Weighted cluster bounds for the pair-hopping model on the maple-leaf lattice at n = 5/12

Spin-½ electrons move on an infinite two-dimensional lattice with sites A, B, C, D, E and F in each cell. Each cell's bonds, with the far end's cell offset in brackets, are of three types:
  α: A–B, A–F, B–C, C–D, D–E, E–F
  β: A–D(1,0), B–E(0,1), F–C(1,−1)
  γ: A–E(1,0), B–D(1,0), B–F(0,1), C–E(0,1), A–C(1,−1), F–D(1,−1)
Each site has five bonds.

  H = Σ_bonds [−t T_ij − W P_ij],

with T_ij = Σ_σ (c†_iσ c_jσ + h.c.), n_i = n_i↑ + n_i↓ and P_ij = c†_i↑ c†_i↓ c_j↓ c_j↑ + h.c. Here t = 1 and W = 1. There are n = 5/12 electrons per site, or 5/2 per cell, and e is the ground-state energy per site. How well do clusters of 2 to 8 sites bound e from below?

Bounds are rounded outwards (lower ones down, upper ones up), and levels are rounded down unless marked “about”; a tiny safety margin can shift even round values. Gaps and percentages come from the printed numbers.

Single bonds. Sharing each site's terms equally among its bonds writes H − μ Σ n_i, with μ = −6.4, as a sum of two-site operators h.
  α, 6 per cell: h = −T_12 − P_12 + 1.28(n_1 + n_2). With N = 0 to 4 electrons the lowest levels are 0, 0.28, 2.06 − 0.5√17 ≥ −0.0016, 2.84 and 5.12.
  β, 3 per cell: the same h as α.
  γ, 6 per cell: the same h as α.
A cell has ⟨Σ n_i⟩ = 2.5, so e ≥ [6 × (−0.0016) + 3 × (−0.0016) + 6 × (−0.0016) − 6.4 × 2.5]/6 ≥ −2.6707.

Upper bounds come from trial states. Uncorrelated sites, filled at random, have energy 0. A BCS state (on-site pair amplitudes up to 0.16) gives e ≤ −1.6592. Separate strips holding 13/15 of the bonds, in matrix-product states of bond dimension 50, give e ≤ −1.5680. A gap is the distance from a lower bound to −1.6592, relative to the energy 1.6592 gained over the uncorrelated sites.

Anderson's clusters. Averaging a ground state over the lattice's symmetries keeps its energy and gives equivalent terms equal means. All sites are equivalent. So if a cluster operator h has the same total coefficient, for each type of term, as one cell of H − μ Σ n_i, then 6e − 2.5μ = ⟨h⟩, which is at least the lowest level λ of h over all sectors of particle number and Sᶻ. Each bound has its own best μ, and a cluster's means refer to a mixture of the lowest states of h with the right density. The table gives the lower bound on e when each total is shared equally, and when the shares are optimized. Sites are named by position, so B10 is site B of cell (1,0).
row | sites | shape | bonds | largest sector | equal weights | optimized | gap | seconds
(a) | A00 B00 D10 | triangle | 1α 1β 1γ | 9 | −2.5518 | −2.5158 | 52% | <0.1
(b) | A00 B00 F01 D10 | two triangles | 1α 1β 3γ | 36 | −2.7290 | −2.4314 | 47% | <0.1
(c) | A00 B00 E01 F01 D10 | three triangles | 2α 2β 3γ | 100 | −2.4419 | −2.3272 | 40% | 0.3
(d) | A00 B00 E01 F01 C10 D10 | four triangles | 3α 3β 3γ | 400 | −2.3001 | −2.1331 | 29% | 0.3
(e) | A00 B00 C00 E01 F01 D10 | four triangles | 3α 2β 4γ | 400 | −2.2190 | −2.0659 | 25% | 0.7
(f) | A00 B00 C00 E01 F01 C10 D10 | five triangles | 4α 3β 4γ | 1225 | −2.1454 | −1.9806 | 19% | 2
(g) | A01 B01 F01 F02 C10 C11 D11 E11 | six triangles | 4α 3β 6γ | 4900 | −2.1259 | −1.9199 | 16% | 9
With equal weights (b) loses to some smaller cluster. Optimized, (e) with 6 sites beats every equal-weight row.

Number the sites as listed, from 1. Row (a) has bonds α 12, β 13, γ 23. Its optimized weights, at μ = −6.04, round to
  h = −6 T_12 − 3 T_13 − 6 T_23 − 6 P_12 − 3 P_13 − 6 P_23 + 10.71 n_1 + 14.82 n_2 + 10.71 n_3.
With 0, 1, 2, … electrons the lowest levels are about 0.000, 2.07, 0.009, 15.15, 26.99, 52.02, 72.48. The proved minimum gives e ≥ [−0.0001 − 6.04 × 2.5]/6 ≥ −2.5167. A separate certificate, not shown, has less rounded coefficients, and its own minimum over all particle numbers gives −2.5158.

Row (b) has bonds α 12, β 14, γ 23 24 34. Its optimized weights, at μ = −5.84, round to
  h = −6 T_12 − 3 T_14 − 2.15 T_23 − 3.84 T_24 − 0.01 T_34 − 6 P_12 − 3 P_14 − 1.84 P_23 − 7.15 P_24 + 2.99 P_34 + 10.68 n_1 + 15.49 n_2 + 0.84 n_3 + 8.03 n_4.
The levels are about 0.000, 0.21, 0.013, 0.87, 1.96, 15.75, 25.57, 50.13, 70.08. The proved minimum gives e ≥ [−0.0001 − 5.84 × 2.5]/6 ≥ −2.4334. A separate certificate with less rounded coefficients gives −2.4314.

Row (c) has bonds α 12 34, β 15 23, γ 24 25 45. Its optimized weights, at μ = −2.42, round to
  h = −4.5 T_12 − 1.5 T_34 − 0.35 T_15 − 2.65 T_23 − 2.42 T_24 − 2.58 T_25 − T_45 − 5.4 P_12 − 0.6 P_34 + 0.95 P_15 − 3.95 P_23 − 2.44 P_24 − 2.77 P_25 − 0.79 P_45 + 1.49 n_1 + 10.93 n_2 + 0.83 n_3 + 1.24 n_4 + 0.03 n_5.
The levels are about 0.00, −3.17, −7.913, −7.51, −7.909, −7.21, −7.02, −3.77, −1.27, 15.19, 29.04. The proved minimum gives e ≥ [−7.9128 − 2.42 × 2.5]/6 ≥ −2.3272.

Row (d) has bonds α 12 34 56, β 16 23 45, γ 24 26 46. In its certificate, at μ = −2.85, h is the sum over rows of the coefficient times the average of the operators.
operators | equal share | mean at equal shares (uncertified) | optimized coefficient, rounded
n_i, total 17.1:
  n_1, n_3, n_5 | 1/2 | 0.24 | 3.08
  n_2, n_4, n_6 | 1/2 | 0.59 | 14.02
The terms that leave no choice add −6(T_12 + T_34 + T_56)/3 − 3(T_16 + T_23 + T_45)/3 − 6(T_24 + T_26 + T_46)/3 − 6(P_12 + P_34 + P_56)/3 − 3(P_16 + P_23 + P_45)/3 − 6(P_24 + P_26 + P_46)/3.
The levels are about 0.00, −2.16, −5.674, −5.15, −5.670, −4.69, −4.71, −0.15, 2.97, 11.47, 16.58, 27.04, 34.20. The proved minimum gives e ≥ [−5.6744 − 2.85 × 2.5]/6 ≥ −2.1333. A separate certificate with less rounded coefficients gives −2.1331. Equal weights let ⟨n_2⟩ exceed ⟨n_1⟩ by 0.35, and the optimum brings both to about 0.42.

Reweighting (d) gains 0.1670, or 26% of its gap at equal weights.

The gap 0.4739 of (d) splits among the terms of H by the difference of their uncertified means:
term | coefficient per site | mean in the bound | in the best trial state | part of the gap
T_ij on α bonds | −1 | 0.7128 | 0.4746 | 0.238
T_ij on β bonds | −0.5 | 0.6089 | 0.6076 | 0.001
T_ij on γ bonds | −1 | 0.7172 | 0.6450 | 0.072
P_ij on α bonds | −1 | 0.1708 | 0.0812 | 0.090
P_ij on β bonds | −0.5 | 0.1539 | 0.0992 | 0.027
P_ij on γ bonds | −1 | 0.1508 | 0.1051 | 0.046

Result: −1.9199 ≤ e ≤ −1.6592, a gap of 16%. The lower bound comes from row (g), by a separate certificate that is not shown.